Two-dimensional H at the tip of a wedge: a lower bound from the local energy, built term by term

An electron moves in the xz plane at distance r from a nucleus of charge 1 fixed at the origin. A hard wall confines it to z ≥ 0.2r. E is the ground-state energy. In atomic units
  H = −∇²/2 + V, with V = −1/r.
A large variational calculation gives E ≈ −0.184316 (computed), and the continuum starts at 0. The task is to prove a lower bound without a basis set.

The configurations are |z| ≤ r with z ≥ 0.2r. The lowest state is unique and has no nodes, so it is a function of r and z. With Δ = ∇²,
  |∇r|² = 1, |∇z|² = 1, ∇r·∇z = z/r, Δr = 1/r, Δz = 0.

The local energy of φ = exp(−S) is
  W = Hφ/φ = V + ΔS/2 − |∇S|²/2.
For any state ψ of this form, integration by parts gives ⟨ψ|H − W|ψ⟩ = ∫|∇ψ − ψ∇φ/φ|²/2 ≥ 0, so E ≥ inf W (Barta's inequality). Here S must be finite inside the region. It may have cusps, but no kink across a line, which would add a delta function to W. W is concave in the coefficients of S, so optimizing them is a convex problem with one constraint for each configuration, and only a few constraints are active. Adding a multiple of f to S changes W at the rate Δf/2 − ∇S·∇f. It can raise the best bound by at most its coefficient times the sum of these rates, weighted by the active constraints' Lagrange multipliers. Limits are for ε → 0⁺. Where W diverges, the constraint is that its leading coefficient is not negative, and the rates are those of that coefficient. The rates use the printed coefficients. Multipliers and optimized values are only computed. The multipliers add up to 1, apart from those where W diverges, and negligible ones are left out. “Proved” means that W ≥ the bound, with its denominators cleared, was verified rigorously for all configurations by Bernstein subdivision. Proved bounds are rounded down, and the gaps and their percentages come from the bounds and E as printed.

Start with S = αr + β ln(r) + γ ln(z − 0.2r), for which
  W = (α − 2)/(2r) − γ/(10r(z − 0.2r)) − (25γ² + 26γ)/(50(z − 0.2r)²) + γz/(5r(z − 0.2r)²) − (β/r + α − 0.2γ/(z − 0.2r))²/2 − γz(β/r + α − 0.2γ/(z − 0.2r))/(r(z − 0.2r)).
With γ = −1, β = −0.118 and α = 0.618, E ≥ −0.1911 is proved, which leaves a gap of 0.0068 to the computed E.
At the optimum, the active constraints are:
  (1) r = 2.16, z = 2.16 (along +z): multiplier 0.83
  (2) r = 1/ε, z = 0.2/ε + 2.4 (far away, at the wall, at 78° to +z): W → −α²/2 − γ²/12 − γ/12, multiplier 0.17
  (3) r = 10, z = 2 + ε (at the wall, at 78° to +z): ε²W → −0.48γ² − 0.48γ, multiplier 0.24
  (4) r = ε, z = ε (at the origin, along +z): ε²W → −β²/2 − βγ − γ²/2 − 5γ/8, multiplier 0.034
Constraint (1) lies on z = r, where
  W = −5γ/(8r²) + (α − 2)/(2r) − (β/r + γ/r + α)²/2.

Each new term comes from a scan of simple ones, with constants sized from the variational wave function. Every candidate in turn is added, with all the coefficients roughly optimized, and one is picked by how much of the gap it closes, with a penalty for a long Δf. The other candidates shown are sampled afterwards, favouring those that gain, but leaving out any that beat it or nearly tie. Pairs of the candidates shown are tried too, though some may be skipped. A pair is kept only if it looks clearly better than those tried that include the term picked and have no tiny coefficient. The search also tries dropping a term that it added earlier, or changing any constant in it. These tries are reported only when they are adopted.

Round 1. About 40 candidates are tried for a term δf, including these:
  f = z²/r, Δf = 2/r − 3z²/r³.
  f = r², Δf = 4. It makes ε²W → −2δ² at r = 1/ε, z = 1/ε, so δ = 0.
  f = ln(r + z), Δf = −1/(r(r + z)).
  f = ln(2r + z), Δf = −(r + 2z)/(r(2r + z)²).
With all the coefficients optimized again:
  f | rates at (1), (2), (3), (4) | weighted sum | best δ | bound
  z²/r | −0.33, 0.14, 0, 0 | −0.25 | −0.011 | −0.19011
  ln(r + z) | −0.10, 0, 0, 0.87 | −0.053 | −0.14 | −0.18439
  ln(2r + z) | −0.082, 0, 0, 0.95 | −0.036 | −0.19 | −0.18460
Keep ln(r + z), so that S = αr + β ln(r) + γ ln(z − 0.2r) + δ ln(r + z).
With δ = −0.135, γ = −0.99797, β = −0.01374 and α = 0.60727, E ≥ −0.184389 is proved, which leaves a gap of 0.000073.
At the optimum, the active constraints are:
  (1) r = 2.16, z = 2.16 (along +z): multiplier 0.6694
  (2) r = 1/ε, z = 1/ε (far away, along +z): W → −α²/2, multiplier 0.18
  (3) r = 2.8, z = 2.8 (along +z): multiplier 0.15
  (4) r = 0.13, z = 0.07 (at 57° to +z): multiplier 0.0006

Round 2. About 35 candidates are tried for a term ηf, including these:
  f = z²/r.
  f = z²/r², Δf = 2/r² − 4z²/r⁴.
  f = z⁴/r⁴, Δf = 12z²/r⁴ − 16z⁴/r⁶.
  f = ln(2 + r + z), Δf = 1/(r(2 + r + z)) − 2/(2 + r + z)² − 2z/(r(2 + r + z)²).
With all the coefficients optimized again:
  f | rates at (1), (2), (3), (4) | weighted sum | best η | bound
  z²/r | −0.31, −0.61, −0.38, 25 | −0.36 | no gain (meaning under about 1% of what is left to gain)
  z²/r² | −0.21, 0, −0.13, 160 | −0.064 | −0.00097 | −0.184331
  z⁴/r⁴ | −0.43, 0, −0.26, 140 | −0.24 | −0.00022 | −0.184345
  ln(2 + r + z) | −0.038, 0, −0.063, 15 | −0.026 | no gain
Keep z²/r², so that S = αr + β ln(r) + γ ln(z − 0.2r) + δ ln(r + z) + ηz²/r².
With η = −0.001, δ = −0.1286, γ = −0.999464, β = −0.018905 and α = 0.607176, E ≥ −0.1843314 is proved, which leaves a gap of 0.000015.

In all, S = 0.607176r − 0.018905 ln(r) − 0.999464 ln(z − 0.2r) − 0.1286 ln(r + z) − 0.001z²/r²
gives E ≥ −0.1843314. The gap is 0.23% of the first one, and 0.0084% of the binding energy.